Casimir bounds for Mn₁₆ as a ring of 8 with a dangling site on each vertex

Sites 1…9, 11, 13, 15 are Mn³⁺ (s = 2); sites 10, 12, 14, 16 are Mn²⁺ (s = 5/2). H = Σ J Sᵢ·Sⱼ over 16 bonds (model values, cm⁻¹):
J = 12 on 1–2, 3–4, 5–6, 7–8
J = 10 on 2–10, 4–12, 6–14, 8–16
J = 4 on 1–8, 2–3, 4–5, 6–7
J = −4 on 1–9, 3–11, 5–13, 7–15
Bound E₀, the lowest of its 3.2×10¹¹ energies, by splitting H into solvable pieces.

Bounds, including those in the coupled state's steps, are rounded outwards (lower ones down, upper ones up). Gaps, the slack and its shares come from the printed numbers.

If H is a sum of pieces, E₀ is at least the sum of their lowest eigenvalues. S(A) sums the spins on the sites A, so S(A)² = Σ s(s+1) + 2Σ Sᵢ·Sⱼ. Two such spins of sizes a and b, coupled to c (written a ⊗ b → c), have S(A)·S(B) = [c(c+1) − a(a+1) − b(b+1)]/2. Images are under the 4 symmetries generated by (1 3 5 7)(2 4 6 8)(9 11 13 15)(10 12 14 16).

Minimizing each bond, E₀ ≥ −4×12×2×(2 + 1) − 4×4×2×(2 + 1) − 4×4×2×2 − 4×10×2×(5/2 + 1) = −728. That would need S₂·S(1,3,10) = −2×6 − 7 = −19, below its minimum −15.

A star is a site with some of its neighbours. A linear program shares the couplings among stars:
  4 S₂·S(1,3,10) ≥ −4×2×(13/2 + 1) = −60; likewise S₄·S(3,5,12), S₆·S(5,7,14) and S₈·S(1,7,16)
  6 S₂·S(1,10) ≥ −6×2×(9/2 + 1) = −66; likewise S₄·S(3,12), S₆·S(5,14) and S₈·S(7,16)
  2 S₁·S₂ ≥ −2×2×(2 + 1) = −12; likewise S₃·S₄, S₅·S₆ and S₇·S₈
  −4 S₁·S₉ ≥ −4×2×2 = −16; likewise S₃·S₁₁, S₅·S₁₃ and S₇·S₁₅
Pairs in several pieces get their full J: 6 + 4 + 2 = 12 on 1–2; 6 + 4 = 10 on 2–10 (and pairs equivalent by symmetry). So E₀ ≥ −4×60 − 4×66 − 4×12 − 4×16 = −616.

Any state's mean energy bounds E₀ from above. A collinear state with 2, 4, 6, 8 down satisfies every bond and gives −4×50 − 4×48 − 8×16 = −520. In a coupled state Sᵢ acts as gᵢS(A) (projection theorem), with g = 1 at first. Joining A to B adds the energy K times the product S(A)·S(B), where K = Σ J gᵢgⱼ over the bonds between them:
  Align S(1,10) to 9/2: g = 4/9 for s = 2 and 5/9 for s = 5/2.
  Align S(3,12) to 9/2: g = 4/9 for s = 2 and 5/9 for s = 5/2.
  Align S(5,14) to 9/2: g = 4/9 for s = 2 and 5/9 for s = 5/2.
  Align S(7,16) to 9/2: g = 4/9 for s = 2 and 5/9 for s = 5/2.
  Align S(9,11,13,15) to 8: g = 1/4.
  S(1,10) with S₂, 9/2 ⊗ 2 → 5/2: product (8.75 − 24.75 − 6)/2 = −11, K = 12×(4/9) + 10×(5/9) = 98/9, energy −1078/9; g scales by (24.75 − 11)/8.75 = 11/7 and −4/7.
  S(7,16) with S₈, 9/2 ⊗ 2 → 5/2: product (8.75 − 24.75 − 6)/2 = −11, K = 12×(4/9) + 10×(5/9) = 98/9, energy −1078/9; g scales by (24.75 − 11)/8.75 = 11/7 and −4/7.
  S(1,2,10) with S(7,8,16), 5/2 ⊗ 5/2 → 5: product (30 − 8.75 − 8.75)/2 = 6.25, K = 4×(−4/7)×(44/63) = −704/441, energy −4400/441; g scales by 1/2 and 1/2.
  S(1,2,7,8,10,16) with S(9,11,13,15), 5 ⊗ 8 → 13: product (182 − 30 − 72)/2 = 40, K = −2×4×(1/4)×(22/63) = −44/63, energy −1760/63; g scales by (30 + 40)/182 = 5/13 and 8/13.
  S(3,12) with S₄, 9/2 ⊗ 2 → 5/2: product (8.75 − 24.75 − 6)/2 = −11, K = 12×(4/9) + 10×(5/9) = 98/9, energy −1078/9; g scales by (24.75 − 11)/8.75 = 11/7 and −4/7.
  S(1,2,7…11,13,15,16) with S(3,4,12), 13 ⊗ 5/2 → 31/2: product (255.75 − 182 − 8.75)/2 = 32.5, K = 4×(−10/91)×(44/63) − 4×(2/13)×(44/63) = −1408/1911, energy −3520/147; g scales by (182 + 32.5)/255.75 = 26/31 and 5/31.
  S(5,14) with S₆, 9/2 ⊗ 2 → 5/2: product (8.75 − 24.75 − 6)/2 = −11, K = 12×(4/9) + 10×(5/9) = 98/9, energy −1078/9; g scales by (24.75 − 11)/8.75 = 11/7 and −4/7.
  S(1,2,3,4,7…13,15,16) with S(5,6,14), 31/2 ⊗ 5/2 → 18: product (342 − 255.75 − 8.75)/2 = 38.75, K = 4×(−20/217)×(44/63) + 4×(−4/7)×(220/1953) − 4×(4/31)×(44/63) < −0.8754, energy < −33.92.
So E₀ ≤ −4×1078/9 − 4400/441 − 1760/63 − 3520/147 − 33.92 < −574.89, with S = 18.

method | certified E₀ | relative gap to −589.13
16 bonds | ≥ −728.00 | 24%
+ 32 stars | ≥ −616.00 | 4.6%
+ mixtures of S(A)², S(B)², S(A)·S(B) on pairs, ≤ 6 connected sites, stars or bicliques (0.2 s) | ≥ −616.00 | 4.6%
SDP, ⟨O†O⟩ ≥ 0 for O linear in the spins (32 moments, <0.1 s) | ≥ −769.83 | 31%
SDP, O quadratic (1872 moments, 7 s) | ≥ −589.76 | 0.11%
collinear | ≤ −520.00 | 12%
coupled | ≤ −574.89 | 2.4%
matrix-product state (80 multiplets kept, S = 18, 4 s) | ≤ −589.13 | 0

Uncertified ⟨Sᵢ·Sⱼ⟩, averaged over images, in the matrix-product state (coupled state in brackets): −4.75 (−4.89) on 1–2, −3.69 (−2.49) on 1–8, 3.79 (3.49) on 1–9, −6.03 (−6.11) on 2–10. The last split's slack, −589.13 + 616 = 26.87, divides among its pieces by how far their means in that state (from unrounded correlations) exceed their minima:
piece | mean | minimum | share with images
2 S₁·S₂ | −9.5 | −12 | 37%
4 S₂·S(1,3,10) | −57.9 | −60 | 31%
6 S₂·S(1,10) | −64.73 | −66 | 19%
−4 S₁·S₉ | −15.14 | −16 | 13%